Sturmian bounds for Li₅H¹⁵⁺ as a pentagonal pyramid

Nuclei 1–5 (charge 3) are at height z = 0, 0.68 from the z axis, at azimuths 0°, 72°, …, 288°; nucleus 6 (charge 1) is at (0,0,0.96). They are held fixed. An electron in ℝ³, at distances r₁, …, r₆ from them, has H = −½Δ − 3/r₁ − … − 3/r₅ − 1/r₆ in atomic units. We enclose its ground energy E.

Bounds are rounded outwards (lower ones down, upper ones up), and the ratios Mv/v up for E's lower bound and down for its upper one. Gaps and percentages of −E come from the printed bounds.

The point group C₅v makes the sites within {1–5} equivalent. The table gives the distances Rᵢⱼ, the potential of the other charges Zⱼ, and ⟨H⟩ (rounded up) in each nucleus's own 1s orbital. Distances, overlaps and matrices are shown rounded, but used unrounded.
site | to 1 | to 2 | to 3 | to 4 | to 5 | to 6 | Σ Zⱼ/Rᵢⱼ | 1s energy
1 | 0 | 0.799 | 1.29 | 1.29 | 0.799 | 1.18 | 13.0 | −17.2
6 | 1.18 | 1.18 | 1.18 | 1.18 | 1.18 | 0 | 12.8 | −10.6
Site 1 gives E ≤ −17.2, and merging all 16 units of charge gives E ≥ −128.

In the inner product of −½Δ + k²/2, k/rᵢ = Σₙ Pᵢₙ/n, where Pᵢₙ projects on the n² Sturmians of shell n about site i (hydrogen orbitals, all with exponent k). So H ≥ −k²/2 exactly when K = Σ ZᵢPᵢₙ/n is at most k (Birman–Schwinger). Past shell N, replacing 1/n by 1/(N+1) raises K and gives a lower bound on E, while replacing it by 0 gives an upper bound. As Σₙ Pᵢₙ = 1, either leaves a finite matrix.

For N = 1, K ≤ 8 + ½Σ ZᵢPᵢ₁, and that sum's nonzero eigenvalues are those of Mᵢⱼ = S(Rᵢⱼ)Zⱼ, with the overlap S(R) = (1+kR)e^(−kR). For a positive v, the top one lies between the least and greatest (Mv)ᵢ/vᵢ (Collatz–Wielandt). At k = 9.6, S(0.799) = 0.0040 and the rest are under 0.0005. With v = 1 the greatest ratio is 3.025. So K ≤ 8 + 3.025/2 ≤ 9.6, and E ≥ −46.08.
For the upper bound, K ≥ Σ ZᵢPᵢ₁. At k = 4.1, S(0.799) = 0.161, S(1.18) = 0.047 and S(1.29) = 0.031. With v = 1 on {1–5} alone the least ratio is 4.156. So K reaches 4.156 ≥ 4.1, and E ≤ −8.405.

More shells, with k tuned, give these bounds in interval arithmetic. Only functions invariant under C₅v are needed, as the ground state is positive.
N | functions | tail 16/(N+1) | lower | upper | gap/(−E) | time
1 | 2 | 8 | −45.3 | −8.5 | 184% | 20 ms
2 | 7 | 16/3 | −27.6 | −12.2 | 77% | 10 ms
3 | 16 | 4 | −22.1 | −16.1 | 30% | 10 ms
4 | 30 | 16/5 | −20.7 | −18.5 | 11% | 10 ms
6 | 78 | 16/7 | −20.17 | −19.77 | 2.0% | 20 ms
8 | 162 | 16/9 | −20.08 | −19.90 | 0.90% | 30 ms
12 | 473 | 16/13 | −20.030 | −19.975 | 0.27% | 0.2 s
16 | 1040 | 16/17 | −20.019 | −19.995 | 0.12% | 1.0 s
20 | 1940 | 16/21 | −20.015 | −20.001 | 0.070% | 3.9 s
From N = 12 to 20 the gap falls like N^−2.7. The upper bound passes site 1's −17.2 by N = 4. An uncertified Ritz calculation in 339 Gaussians gives −20.009.

A cut only misprices the weight beyond it. Here, uncertified, are the N = 20 trial state's weights ⟨Pᵢₙ⟩ in percent, the Gaussians' ⟨1/rᵢ⟩ = −∂E/∂Zᵢ, and the same derivative of the N = 2 lower bound.
site | n=1 | 2 | 3 | 4 | 5 | 6 | n>6 | ⟨1/rᵢ⟩ | at N=2
1 | 13.6 | 19.1 | 25.2 | 22.4 | 11.1 | 3.9 | 4.7 | 1.54 | 3.26
6 | 0.4 | 4.3 | 18.8 | 37.4 | 27.7 | 4.0 | 7.4 | 0.958 | 2.30
So ⟨−½Δ⟩ ≈ −20.01 + 15×1.54 + 0.958 ≈ 4.0. Cutting only some sites from 12 shells to 2 drops the lower bound from −20.03 to −26.32 for {1–5} (31% of −E) and −20.40 for {6} (1.8%).

Changing the charge of {1–5}, at N = 12:
charge | E
0.75 | [−4.1756, −4.1740]
1.5 | [−9.0279, −9.0208]
2.25 | [−14.371, −14.348]
3 | [−20.030, −19.975]
3.75 | [−25.98, −25.85]
4.5 | [−32.23, −31.97]
E is concave in it, with slope −5⟨1/r₁⟩. So the chords from 3 to 2.25 and 3.75 prove 1.4 ≤ ⟨1/r₁⟩ ≤ 1.61.